Quantum bond vibrations in a C₁₁H₁₁⁻ skeleton with one six-membered ring

In a Su–Schrieffer–Heeger model without Coulomb terms, 12 π electrons in all, each of spin ½, move on 11 carbon atoms, bonded along 1–2–3–4–5–6–7–8–9–10–5, 2–11. The one-electron matrix h has −t on each of the 11 bonds, and each t is the coordinate of its own untruncated oscillator, with the potential (t − 1)²/κ and the quantum ω. In units of an unstrained bond's hopping, κ = 0.5 and ω = 0.2. Enclose the ground energy E, counted from the free oscillators' zero-point energy.

Bounds are rounded outwards (lower ones down, upper ones up), and both terms of a bond's energy are rounded so as to lower it. The tables' gaps come from the printed numbers.

At t = 1, det(x + h) = x(x − 1)(x + 1)(x⁸ − 10x⁶ + 32x⁴ − 35x² + 8). The occupied Hückel levels are −2.166, −1.825, −1.292, −1.000, −0.554, 0, which give −13.674. A Lewis structure that doubles 2–11, 3–4, 5–10, 6–7, 8–9, at t = 1.5, gives E ≤ −5·2.5 = −12.5.

At any geometry the electrons' energy is at least −tr|X| + μ, with X = h − μ, and tr|X| ≤ tr(A + XA⁻¹X)/2 for every matrix A > 0. That is quadratic in the t's, so H lies above a set of softened harmonic oscillators. For μ = 0 and a diagonal A, each atom adds −A/2. A bond gains −ct², with c the mean of 1/A on its two atoms, and its ground energy is −c/(1 − κc) + (ω/2)(√(1 − κc) − 1).
A = 1.9, as in McClelland's bound, gives E ≥ −11·0.95 − 11(0.7143 + 0.0142) = −18.4635. Better, take A = 1.4 on the two atoms with one bond, 1.9 on the seven atoms with two bonds and 2.3 on the two atoms with three bonds:
two bonds of type 1–3: c = 185/322, 1 − κc = 459/644, energy −0.8062 − 0.0156
five bonds of type 2–2: c = 10/19, 1 − κc = 14/19, energy −0.7143 − 0.0142
four bonds of type 2–3: c = 210/437, 1 − κc = 332/437, energy −0.6326 − 0.0129
So E ≥ −(2·1.4 + 7·1.9 + 2·2.3)/2 − 2·0.8218 − 5·0.7285 − 4·0.6455 = −18.2181.

From above, relaxing the bonds to t = 1 + κp, with p the bond order, moves the levels to −2.83, −2.37, −1.68, −1.34, −0.83, 0, at an elastic cost of 2.225. From the unrounded levels, that determinant gives E ≤ −15.885, and mixing in states with one phonon and one electron–hole pair gives E ≤ −15.936 (30 ms). The unrounded levels' HOMO–LUMO gap goes from 0.554 to 0.832. The tables give upper minus lower bound relative to the upper bound's gain over Hückel, here 2.262. The choice A = |X|, with μ at the Fermi level, makes the inequality exact at one geometry. At the relaxed one its diagonal is 1.09, 2.17, 1.66, 1.70, 2.06, 1.72, 1.79, 1.75, 1.79, 1.72, 1.09. The first two rows are worked above, and each later bound is a separate certificate with a full matrix A.
A | E ≥ | gap
a number | −18.4635 | 112%
by number of bonds | −18.2181 | 101%
|X| with every t ≈ 1.31 | −16.254 | 14%
|X| at the relaxed geometry | −16.151 | 9.5%
optimized (30 ms) | −16.139 | 9.0%

At the relaxed geometry the comparison potential touches the true one and is convex, so for classical nuclei that geometry is the global minimum (to 10⁻⁶ in energy). The optimized A leaves frequencies of 0.53, 0.71, 0.75, 0.76, 0.78, 0.80, 0.80, 0.84, 0.85, 0.87, 0.88 times ω. Against the determinant it loses 0.254, 3.5% of that in the potential's minimum and 96.5% in zero-point energy, while the phonon admixture gains 0.051. Uncertified:
bonds | Hückel p | relaxed t | mean t in the lower bound
1–2, 2–11 | 0.65 | 1.33 | 1.32
2–3 | 0.40 | 1.18 | 1.18
3–4 | 0.83 | 1.44 | 1.42
4–5 | 0.43 | 1.19 | 1.20
5–6, 5–10 | 0.60 | 1.31 | 1.30
6–7, 9–10 | 0.68 | 1.34 | 1.34
7–8, 8–9 | 0.66 | 1.33 | 1.32

one change | range of relaxed t | E ≥, relaxed A | E ≥, optimized A | E ≤ | gap
ω = 0.03 | as above | −15.926 | −15.925 | −15.893 | 1.4%
ω = 0.3 | as above | −16.284 | −16.260 | −15.959 | 13%
ω = 0.5 | as above | −16.549 | −16.492 | −16.000 | 21%
ω = 1 | as above | −17.212 | −17.034 | −16.081 | 40%
κ = 0.1 | 1.04 to 1.08 | −14.175 | −14.174 | −14.127 | 10%
κ = 0.2 | 1.08 to 1.17 | −14.672 | −14.669 | −14.579 | 9.9%
κ = 0.3 | 1.11 to 1.26 | −15.167 | −15.161 | −15.031 | 9.6%
κ = 1.2 | 1.35 to 2.09 | unstable | −19.540 | −19.115 | 7.8%
κ = 1.5 | 1.40 to 2.38 | unstable | −21.001 | −20.483 | 7.6%